The monomer–dimer gas on the honeycomb lattice

The infinite honeycomb lattice has sites A and B in each cell (r₁,r₂). The bonds are A–B, A–B(−1,0), A–B(0,−1) and their translates, where a bare letter means cell 0. Dimers cover bonds, no two sharing a site, with activity z = 1. Bound the pressure p = lim (ln Z)/N per site.

Bounds are rounded outwards (lower ones down, upper ones up). Gaps and percentages come from the printed numbers.

By Heilmann–Lieb the matching polynomial's roots are real, with squares x ≤ 4(3 − 1) = 8. So p is the mean of g(x) = ½ ln(1 + x), whose derivatives alternate in sign. By Godsil, ⟨xᵏ⟩ counts closed walks of length 2k on the tree of self-avoiding paths.

From any site, the paths of 1, 2, … steps number 3, 6, 12, 24, 48, and the closed walks of 2, 4, … steps 3, 3² + 3×2 = 15, 3³ + 2×3×6 + 3×2² + 12 = 87, then 543 and 3543.
With one ring of 6 bonds per cell, the mean first departs from that on the tree of all non-reversing paths at k = 6: 23823 − 12×1/2 = 23817.

For k = 0, 1, …, the moments mₖ = ⟨xᵏ⟩ begin 1, 3, 15, 87, 543, 3543, 23817, 163551. The means of (8 − x)xᵏ begin 5, 9, 33, 153, 801, 4527.

A Gauss, Radau or Lobatto rule replaces the spectrum by a few weighted nodes with the same moments up to order K, fixing none, one or both ends of x's range as nodes. The others are the roots of a polynomial that is orthogonal under the weight which vanishes at those ends. The rule integrates a Hermite interpolant of g, whose remainder has one sign, so rules with a node at 0 give lower bounds and the others upper bounds.
K = 1: Lobatto gives (5/8) g(0) + (3/8) g(8), so p ≥ 0.411.
   Gauss gives g(3), so p ≤ 0.694.
K = 2: Radau gives (2/5) g(0) + (3/5) g(5), so p ≥ 0.537.
   Radau gives (25/31) g(9/5) + (6/31) g(8) ≈ 0.415 + 0.213, so p ≤ 0.628.
K = 3: Lobatto gives (7/22) g(0) + (81/143) g(11/3) + (3/26) g(8) ≈ 0 + 0.436 + 0.127, so p ≥ 0.563.
   Gauss, from the roots of x² − 7x + 6, gives (3/5) g(1) + (2/5) g(6) ≈ 0.2079 + 0.3892, so p ≤ 0.598.
K = 4: Radau, from the roots of x² − 9x + 16, gives (1/4) g(0) + 0.4660 g((9 − √17)/2) + 0.2840 g((9 + √17)/2) ≈ 0 + 0.288 + 0.287, so p ≥ 0.575.
   Radau, from the roots of 7x² − 39x + 24, gives 0.5050 g((39 − √849)/14) + 0.4200 g((39 + √849)/14) + (3/40) g(8) ≈ 0.135 + 0.372 + 0.082, so p ≤ 0.589.
K = 5: Lobatto, from the roots of 2x² − 15x + 21, gives (3/14) g(0) + 0.41104 g((15 − √57)/4) + 0.32295 g((15 + √57)/4) + (3/58) g(8) ≈ 0 + 0.21615 + 0.30563 + 0.05682, so p ≥ 0.5786.
   Gauss, from the roots of x³ − 11x² + 30x − 12, gives 0.41684 g(0.48118) + 0.3727 g(3.609) + 0.21048 g(6.9095) ≈ 0.08188 + 0.28474 + 0.21764, so p ≤ 0.5843.
K = 6: Radau, from the roots of 8x³ − 103x² + 375x − 336, gives (5/28) g(0) + 0.34906 g(1.3344) + 0.30714 g(4.4209) + 0.16523 g(7.1198) ≈ 0 + 0.14796 + 0.25957 + 0.17302, so p ≥ 0.5805.
   Radau, from the roots of 24x³ − 229x² + 525x − 168, gives 0.37065 g(0.3807) + 0.34232 g(2.970) + 0.25097 g(6.191) + (15/416) g(8) ≈ 0.0598 + 0.2360 + 0.2476 + 0.0396, so p ≤ 0.5830.

Gaps are relative to the last row's midpoint, p ≈ 0.582, and some odd K are skipped.
K | p ≥ | p ≤ | gap/p
6 | 0.5805 | 0.5830 | 0.43%
7 | 0.5811 | 0.5822 | 0.19%
8 | 0.58147 | 0.58195 | 0.082%
10 | 0.581655 | 0.581749 | 0.016%
12 | 0.581691 | 0.581711 | 0.0034%
14 | 0.5816983 | 0.5817026 | 0.00074%
16 | 0.58169994 | 0.58170084 | 0.00015%
These rules and 16 exact moments took 0.1 s. The Mayer series begins 3/2 − 15/4 + 29/2 − 543/8 ≈ −55.63, with growing terms. Over a range of z, K = 8 gives:
z | p ≥ | p ≤
1/4 | 0.249043 | 0.249045
1/2 | 0.393828 | 0.393868
1 | 0.58147 | 0.58195
2 | 0.8065 | 0.8095
4 | 1.060 | 1.072
10 | 1.424 | 1.461

The covered share of the sites is ρ = ⟨zx/(1 + zx)⟩. Its derivatives in x alternate too, and the rules without the top node are Padé approximants. These are the first few.
ρ ≤ 3z/(1 + 3z) = 0.7500
ρ ≥ 3z/(1 + 5z) = 0.5000
ρ ≤ (3z + 6z²)/(1 + 7z + 6z²) ≤ 0.6429
ρ ≥ (3z + 12z²)/(1 + 9z + 16z²) ≥ 0.5769
ρ ≤ (3z + 18z² + 12z³)/(1 + 11z + 30z² + 12z³) ≤ 0.6112
K = 16 gives 0.600503 ≤ ρ ≤ 0.600515. The Bethe approximation, which ignores rings, gives p ≈ 0.58158, and that lies 0.021% of p below the lower bound. As z → ∞, the upper rule for ½⟨ln x⟩ puts the entropy of close-packed dimers at most 0.2039 per site, where the Brègman–Kahn–Lovász bound ln(3!)/6 is 0.2987.